The mean square radius and inner probability of a muon around an exponentially smeared nucleus, for l = 0

One particle moves in the 3D continuum with H = −½∇² + V, where V = −1/r + (1/r + 1/2) exp(−r). Its lowest state with angular momentum l = 0 is ψ, with energy E₀. Enclose the mean square radius ⟨r²⟩ and the inner probability P that r < 5, using trial functions that are exp(−κr) times a polynomial of n terms. Bounds are rounded outwards. Widths are taken from the printed bounds; other table entries, intermediate steps and diagnostics use unrounded values.

The bound τ is rounded up, except where it multiplies another number. The table's energies E are rounded up too.

The exponential terms are positive, so V ≥ −1/r, and the second l = 0 level is at least that Coulomb problem's, β = −1/8.

Take the radial trial function φ = g = exp(−3r/10). Averages over the density g²r² are [rᵏ exp(−μr)] = (27/250)(k + 2)!/(3/5 + μ)^(k + 3). Hφ = hg, with h = −7/(10r) − 9/200 + (1/r + 1/2) exp(−r). So E = [h] = −21/100 − 9/200 + 27/640 + 27/1024 = −4773/25600 ≈ −0.18645, and [h²] ≈ 0.0395110, which before rounding leaves the variance σ² ≈ 0.0047491. By Temple and Eckart, φ's angle to ψ has tan θ ≤ τ = σ/(β − E) = 0.068914/0.061445 ≈ 1.122.

A small angle alone does not bound an unbounded A. But expanding ⟨ψ|A|φ⟩ about either state shows that their means differ by at most τ(Δ + Δ_ψ), where Δ and Δ_ψ are the standard deviations of A in φ and ψ. For A = r², φ has ⟨A⟩ = 100/3 ≈ 33.33 and ⟨A²⟩ = 25000/9, so Δ = 40.82. The gap limits ψ's spread: Aψ's excited part has the energy ½⟨A′²⟩, so Δ_ψ² ≤ ⟨A′²⟩/(2(β − E)) = 32.55⟨r²⟩. The unknown X = ⟨r²⟩ then obeys X ≤ 79.12 + 6.399√X, so X ≤ 160.1. From below there is only ⟨A⟩ ≥ 0.

In φ, P = 1 − (17/2) exp(−3) ≈ 0.5768 = sin²(0.8625). A projector's angle changes by at most θ ≤ 0.8427, so P lies in [0.00, 1.00].

Each row takes the round κ with the least τ, in a range set by a numerical estimate of ⟨r⟩, with round coefficients up to n = 2 and Ritz vectors beyond, all evaluated in exact rationals. The times leave out the search:
n | κ | ms | E | σ | τ | ⟨r²⟩ in φ | in ψ | P in φ | in ψ
1 | 3/10 | 0.6 | −0.186445 | 0.0689 | 1.13 | 33.33 | [0, 161] | 0.5768 | [0.00, 1.00]
2 | 1/2 | 1 | −0.196428 | 0.0310 | 0.434 | 23.14 | [5.7, 50.0] | 0.6798 | [0.282, 0.964]
3 | 4/5 | 3 | −0.203493 | 0.00747 | 0.0953 | 13.92 | [11.3, 17.3] | 0.8484 | [0.774, 0.910]
4 | no smaller τ found | – | – | – | – | – | – | – | –
6 | 2/3 | 7 | −0.203551 | 0.000806 | 0.0103 | 14.33 | [14.03, 14.69] | 0.8403 | [0.832, 0.848]
8 | 4/5 | 9 | −0.203552 | 0.000417 | 0.00531 | 14.33 | [14.17, 14.52] | 0.8402 | [0.8363, 0.8441]
12 | 1 | 17 | −0.203552 | 7.65×10⁻⁶ | 9.74×10⁻⁵ | 14.3331 | [14.3302, 14.3364] | 0.84020 | [0.84013, 0.84028]

The last intervals are 0.043% and 0.018% of their middles wide. Finite differences (uncertified) give ⟨r²⟩ = 14.33 and P = 0.8402, and the rest of the spectrum from −0.0796, so β keeps 63% of the gap. The worked φ's true tan θ is 0.39, against 1.2. For ⟨r²⟩, the true Δ_ψ is 14.5, against the last row's bound of 19.2.